Width of the second band of the optical superlattice −cos 2x + 0.8 cos 4x − 0.8 cos 6x

An atom on the infinite line has H = −d²/dx² + V with V = −cos 2x + 0.8 cos 4x − 0.8 cos 6x, of period π, in recoil units. Bound the width of band 2, counting the lowest as 1.

Bounds are rounded outwards (lower ones down, upper ones up). Percentages, and bounds on the width for this V, come from the printed numbers.

V is even, so by Floquet theory gap n lies between the levels aₙ and bₙ that grow out of cos nx and sin nx. Band 2 runs from max(a₁, b₁) to min(a₂, b₂), and bounding all four as below shows that these are b₁ and b₂. Subdividing the period proves V ≥ v = −1.01, against −2.6 from the amplitudes alone.

b₁ is the lowest level among sin x, sin 3x, sin 5x, …, where
V sin x = 0.5 sin x − 0.9 sin 3x + 0.8 sin 5x − 0.4 sin 7x
V sin 3x = −0.9 sin x + 0.4 sin 3x − 0.5 sin 5x + 0.4 sin 7x − 0.4 sin 9x
V sin 5x = 0.8 sin x − 0.5 sin 3x − 0.5 sin 7x + 0.4 sin 9x − 0.4 sin 11x
Twice the mean of f(H − E)g, for f and g up to sin 5x, is the matrix

  [1.5 − E, −0.9, 0.8]
  [−0.9, 9.4 − E, −0.5]
  [0.8, −0.5, 25 − E]

At E = 1.376 its pivots in Gaussian elimination (exact in sign) are 0.124, 1.49 and −0.413. As one is negative, min–max gives b₁ < 1.376. On the omitted waves H − E ≥ q² + v − E, where q ≥ 7 is the wave number. So the Schur complement is at least the matrix minus Σ uuᵀ/(q² + v − E), with u each wave's column of couplings. For the lower bound take E = 1.373:

omitted | u | denominator
sin 7x | (−0.4, 0.4, −0.5) | 49 − 1.01 − 1.373 = 46.617
sin 9x | (0, −0.4, 0.4) | 81 − 1.01 − 1.373 = 78.617
sin 11x | (0, 0, −0.4) | 121 − 1.01 − 1.373 = 118.617

The entries that change are
(1, 1): 0.127 − 0.16/46.617 ≈ 0.123568
(1, 2): −0.9 + 0.16/46.617 ≈ −0.896568
(1, 3): 0.8 − 0.2/46.617 ≈ 0.795710
(2, 2): 8.027 − 0.16/46.617 − 0.16/78.617 ≈ 8.021533
(2, 3): −0.5 + 0.2/46.617 + 0.16/78.617 ≈ −0.493675
(3, 3): 23.627 − 0.25/46.617 − 0.16/78.617 − 0.16/118.617 ≈ 23.618253

The pivots become 0.124, 1.52 and 0.111. As none is negative, b₁ ≥ 1.373.

b₂ is the lowest level among sin 2x, sin 4x, sin 6x, …, where
V sin 2x = −0.4 sin 2x − 0.1 sin 4x + 0.4 sin 6x − 0.4 sin 8x
V sin 4x = −0.1 sin 2x − 0.5 sin 6x + 0.4 sin 8x − 0.4 sin 10x
V sin 6x = 0.4 sin 2x − 0.5 sin 4x − 0.5 sin 8x + 0.4 sin 10x − 0.4 sin 12x
Up to sin 6x the matrix is

  [3.6 − E, −0.1, 0.4]
  [−0.1, 16 − E, −0.5]
  [0.4, −0.5, 36 − E]

At E = 3.595 its pivots are 0.00500, 10.4 and −5.00. As one is negative, b₂ < 3.595. For the lower bound take E = 3.591:

omitted | u | denominator
sin 8x | (−0.4, 0.4, −0.5) | 64 − 1.01 − 3.591 = 59.399
sin 10x | (0, −0.4, 0.4) | 100 − 1.01 − 3.591 = 95.399
sin 12x | (0, 0, −0.4) | 144 − 1.01 − 3.591 = 139.399

The entries that change are
(1, 1): 0.009 − 0.16/59.399 ≈ 0.006306
(1, 2): −0.1 + 0.16/59.399 ≈ −0.097306
(1, 3): 0.4 − 0.2/59.399 ≈ 0.396633
(2, 2): 12.409 − 0.16/59.399 − 0.16/95.399 ≈ 12.404629
(2, 3): −0.5 + 0.2/59.399 + 0.16/95.399 ≈ −0.494956
(3, 3): 32.409 − 0.25/59.399 − 0.16/95.399 − 0.16/139.399 ≈ 32.401966

The pivots become 0.00631, 10.9 and 4.55. As none is negative, b₂ ≥ 3.591.

So 2.215 ≤ b₂ − b₁ ≤ 2.222. With other numbers of waves in each sector:

waves | b₁ | b₂ | uncertainty/width | time
1 | [1.34, 1.51] | [3.5913, 3.6001] | 8.1% | 3 ms
2 | [1.371, 1.399] | [3.5915, 3.5992] | 1.6% | 3 ms
3 | [1.3731, 1.3757] | [3.5917, 3.5944] | 0.24% | 2 ms
4 | [1.373154, 1.373202] | [3.5918214, 3.5918232] | 0.0022% | 3 ms
5 | [1.3731549, 1.3731569] | [3.59182149, 3.59182192] | 0.00011% | 3 ms

The width therefore lies in [2.21866459, 2.21866702], about 74% of the free value 4 − 1.

A band's Wannier function is centred on x = 0 if its two edges have the same parity, and on π/2 otherwise (Kohn, Zak). Certified with up to 24 waves, and rounded outwards:

band | bottom | top | centre
1 | a₀ ≥ −0.129 | a₁ ≤ 0.496 | 0
2 | b₁ ≥ 1.373 | b₂ ≤ 3.592 | 0
3 | a₂ ≥ 4.420 | a₃ ≤ 8.581 | 0
4 | b₃ ≥ 9.472 | b₄ ≤ 15.984 | 0

Changing one amplitude:

amplitude of cos 6x | width of band 2
0.8 | [2.14, 2.15]
0 | [2.18, 2.19]
−0.4 | [2.20, 2.21]
−0.8 | [2.21, 2.22]
−1.6 | [2.23, 2.24]
−2.4 | [2.24, 2.25]